Traces of powers of H for an Ising model with Dzyaloshinskii–Moriya terms on a triangle

Each site has a spin ½ with Pauli matrices X, Y, Z, and a string is a product of these. From symmetries and four moments of the spectrum, bound the lowest eigenvalue E₀ of
  H = Z₁Z₂ + Z₁Z₃ + Z₂Z₃ + 2X₁Z₂ − 2Z₁X₂ + 2X₁Z₃ − 2Z₁X₃ + 2X₂Z₃ − 2Z₂X₃

Bounds are rounded outwards (lower ones down, upper ones up). Percentages come from the rounded numbers as printed.

Let τ be the trace divided by 8, which picks out the constant term. Then τ(H) = 0 and τ(H²) = 1 + 1 + 1 + 4 + 4 + 4 + 4 + 4 + 4 = 27. The commuting pairs give
  2(Z₁Z₂)(Z₁Z₃) = 2Z₂Z₃
  2(Z₁Z₂)(Z₂Z₃) = 2Z₁Z₃
  2(Z₁Z₂)(−2Z₁X₃) = −4Z₂X₃
  2(Z₁Z₂)(−2Z₂X₃) = −4Z₁X₃
  2(Z₁Z₃)(Z₂Z₃) = 2Z₁Z₂
  2(Z₁Z₃)(−2Z₁X₂) = −4X₂Z₃
  2(Z₁Z₃)(2X₂Z₃) = 4Z₁X₂
  2(Z₂Z₃)(2X₁Z₂) = 4X₁Z₃
  2(Z₂Z₃)(2X₁Z₃) = 4X₁Z₂
  2(2X₁Z₂)(−2Z₁X₂) = −8Y₁Y₂
  2(2X₁Z₂)(2X₁Z₃) = 8Z₂Z₃
  2(2X₁Z₂)(−2Z₂X₃) = −8X₁X₃
  2(−2Z₁X₂)(−2Z₁X₃) = 8X₂X₃
  2(−2Z₁X₂)(2X₂Z₃) = −8Z₁Z₃
  2(2X₁Z₃)(−2Z₁X₃) = −8Y₁Y₃
  2(2X₁Z₃)(2X₂Z₃) = 8X₁X₂
  2(−2Z₁X₃)(−2Z₂X₃) = 8Z₁Z₂
  2(2X₂Z₃)(−2Z₂X₃) = −8Y₂Y₃
so H² = 27 + 10Z₂Z₃ − 6Z₁Z₃ − 4Z₂X₃ − 4Z₁X₃ + 10Z₁Z₂ − 4X₂Z₃ + 4Z₁X₂ + 4X₁Z₃ + 4X₁Z₂ − 8Y₁Y₂ − 8X₁X₃ + 8X₂X₃ − 8Y₁Y₃ + 8X₁X₂ − 8Y₂Y₃. Pairing equal strings, τ(H³) = 10 − 6 + 10 + 2·4 − 2·4 + 2·4 − 2·(−4) + 2·(−4) − 2·(−4) = 30 and τ(H⁴) = 27² + 10² + 6² + 4² + 4² + 10² + 4² + 4² + 4² + 4² + 8² + 8² + 8² + 8² + 8² + 8² = 1445.

By Samuelson's inequality, a value taken by a fraction w of a list is within √(variance·(1/w − 1)) of its mean. With w = 1/8, E₀ ≥ −√(27·7) = −3√21 ≥ −13.7478. But every term has an even number of spins and the number of sites is odd, so by Kramers' theorem every level is at least double. Then w = 1/4 and E₀ ≥ −9.

The same inequality holds for the spectrum of (H − 7/2)². For (H − a)², the mean is τ(H²) + a² and the variance is τ(H⁴) − τ(H²)² − 4aτ(H³) + 4a²τ(H²). Here the mean is 27 + 49/4 = 157/4 and the variance is 1445 − 729 − 420 + 1323 = 1619. So (E₀ − 7/2)² ≤ 157/4 + √(1619·3) = 157/4 + √4857, and E₀ ≥ −6.9376.

The best mixed state proportional to (H − b)² has as its energy the lower root of τ(H²)x² − τ(H³)x − τ(H²)². From 27x² − 30x − 729 = 0, E₀ ≤ −4.6702. To do better, take the state (unnormalized, with Z = 1 on ↑):
  |↑↑↑⟩ + 5|↑↑↓⟩ + 6|↑↓↓⟩ + 2|↓↑↑⟩ − 4|↓↓↑⟩ + 4|↓↓↓⟩ on sites 1, 2 and 3, with ⟨X₁Z₂⟩ = ⟨X₁Z₃⟩ = −22/49, ⟨Z₁X₂⟩ = 38/49, ⟨Z₁Z₂⟩ = 9/49, ⟨Z₁X₃⟩ = ⟨Z₂X₃⟩ = 3/7, ⟨Z₁Z₃⟩ = −32/49, ⟨X₂Z₃⟩ = −38/49, ⟨Z₂Z₃⟩ = 8/49
This gives ⟨H⟩ = 9/49 − 32/49 + 8/49 + 2·(−22/49) − 2·(38/49) + 2·(−22/49) − 2·(3/7) + 2·(−38/49) − 2·(3/7) = −339/49 ≤ −6.9183.

Hence −6.9376 ≤ E₀ ≤ −6.9183, a gap of 0.28% of the trial energy's depth below the spectrum's mean (at 0). Numerically (uncertified) E₀ ≈ −6.9248, so the lower bound has 66% of the slack.